Temple and Lehmann bounds for the logarithmic potential for bottomonium in the s wave

In the continuum in three dimensions, H = −0.2∇² + V(r), in GeV and GeV⁻¹, for two quarks of mass 5, with V(r) = 0.75 ln r. Bound the lowest level E with ℓ = 0, using N-term polynomials in r times r e^(−1.5r) or in r² times r e^(−0.6r²) as reduced radial functions. Errors are relative to the kinetic energy.

Bounds are rounded outwards (lower ones down, upper ones up), and Temple's parameter ρ is rounded down. Errors and the gap come from the printed numbers.

Temple's bound, E ≥ ⟨H⟩ − σ²/(ρ − ⟨H⟩) with σ² = ⟨H²⟩ − ⟨H⟩², follows from (H − E)(H − ρ) ≥ 0. It needs a ρ above ⟨H⟩ and no higher than the rest of this sector's spectrum. Interval arithmetic shows V ≥ 1.0345 − 1.096/r. That Coulomb potential, a constant plus 0.2[−b/r] with b = 5.48, adds 0.2[−b²/(2n + 2)²] to that constant for n nodes. It therefore has its second level at 1.0345 + 0.2[−(5.48/4)²] ≈ 0.6591, so take ρ = 0.65. For reference, node counting gives 0.287590760 < E < 0.287590761, with a kinetic energy near 0.375. The tables give the N-term Ritz upper bound, that state's variance and Temple bound, and Lehmann's lower bound. Brackets give errors from the middle of the node count's interval.

For u = r e^(−1.5r), Hu/u = 0.6/r − 0.45 + 0.75 ln r. ⟨1/r⟩ = 3/2 = 1.5 and ⟨ln r⟩ ≈ −0.175828, so ⟨H⟩ ≈ 0.318129. The square is 0.36/r² − 0.54/r + 0.2025 + 0.5625 ln²(r) + 0.9 ln(r)/r − 0.675 ln r, so ⟨H²⟩ ≈ 1.62000 − 0.81000 + 0.20250 + 0.23954 − 0.91237 + 0.11868 ≈ 0.4584 and σ² ≈ 0.3572. Temple subtracts 0.3572/0.3319 ≈ 1.076.
With u normalized and ru added, the matrices of 1, H and H² are S ≈ [[1, 1], [1, 1.33333]], H ≈ [[0.318129, 0.268129], [0.268129, 0.607505]] and G ≈ [[0.458356, −0.203456], [−0.203456, 0.582789]]. From the unrounded entries, Ritz's equation is λ² − 1.48626λ + 0.364116 ≈ 0. Lehmann's bound, the best Temple bound in the span, is the root below ρ of det(G − ρH − λ(H − ρS)), here λ² − 6.95544λ + 1.59510 ≈ 0.
N | Ritz | its σ² | its Temple bound | Lehmann
1 | 0.319 (8.4%) | 0.357 | −0.76 (279%) | −0.76 (279%)
2 | 0.310 (6.0%) | 0.173 | −0.199 (130%) | 0.237 (13%)
3 | 0.2901 (0.67%) | 0.0155 | 0.247 (11%) | 0.2805 (1.9%)
4 | 0.287641 (0.013%) | 0.0001195 | 0.28731 (0.075%) | 0.28731 (0.075%)
6 | 0.2875994 (0.0023%) | 0.0000686 | 0.28741 (0.048%) | 0.28741 (0.048%)
8 | 0.28759145 (0.00018%) | 0.000180 | 0.28709 (0.13%) | 0.28743 (0.043%)
At N = 8 (0.1 s), the Ritz state's innermost 1% of probability carries 98% of σ², and its outermost 1% carries under 1%. The node count's ρ = 0.889 would take Lehmann's bound to 0.287507 (0.022%).

For u = r e^(−0.6r²), Hu/u = 0.72 − 0.288r² + 0.75 ln r. ⟨r²⟩ = 5/4 = 1.25 and ⟨ln r⟩ ≈ −0.0729158, so ⟨H⟩ ≈ 0.305313. The square is 0.5184 − 0.41472r² + 0.082944r⁴ + 0.5625 ln²(r) + 1.08 ln r − 0.432r² ln r, so ⟨H²⟩ ≈ 0.518400 − 0.518400 + 0.216000 + 0.134447 − 0.078749 − 0.140625 ≈ 0.131073 and σ² ≈ 0.03786. Temple subtracts 0.03786/0.3447 ≈ 0.1098.
Adding r²u gives S ≈ [[1, 1.25], [1.25, 2.60417]], H ≈ [[0.305313, 0.394141], [0.394141, 1.58675]] and G ≈ [[0.131073, 0.177474], [0.177474, 1.45006]]. From the unrounded entries, Ritz's equation is λ² − 1.34063λ + 0.315945 ≈ 0. Lehmann's is λ² − 1.46594λ + 0.248421 ≈ 0.
N | Ritz | its σ² | its Temple bound | Lehmann
1 | 0.306 (4.9%) | 0.0379 | 0.195 (25%) | 0.195 (25%)
2 | 0.3052 (4.7%) | 0.0378 | 0.195 (25%) | 0.195 (25%)
3 | 0.2916 (1.1%) | 0.0184 | 0.240 (13%) | 0.245 (11%)
4 | 0.2908 (0.86%) | 0.0159 | 0.246 (11%) | 0.249 (10%)
6 | 0.2888 (0.32%) | 0.00922 | 0.263 (6.6%) | 0.264 (6.3%)
8 | 0.28814 (0.15%) | 0.00617 | 0.271 (4.4%) | 0.271 (4.4%)
At N = 8 (0.7 s), the Ritz state's innermost 1% of probability carries 54% of σ², and its outermost 1% carries 4%.

With ρ = 0.65, the tables give at best 0.28743 ≤ E ≤ 0.28759145, a gap of 0.043%.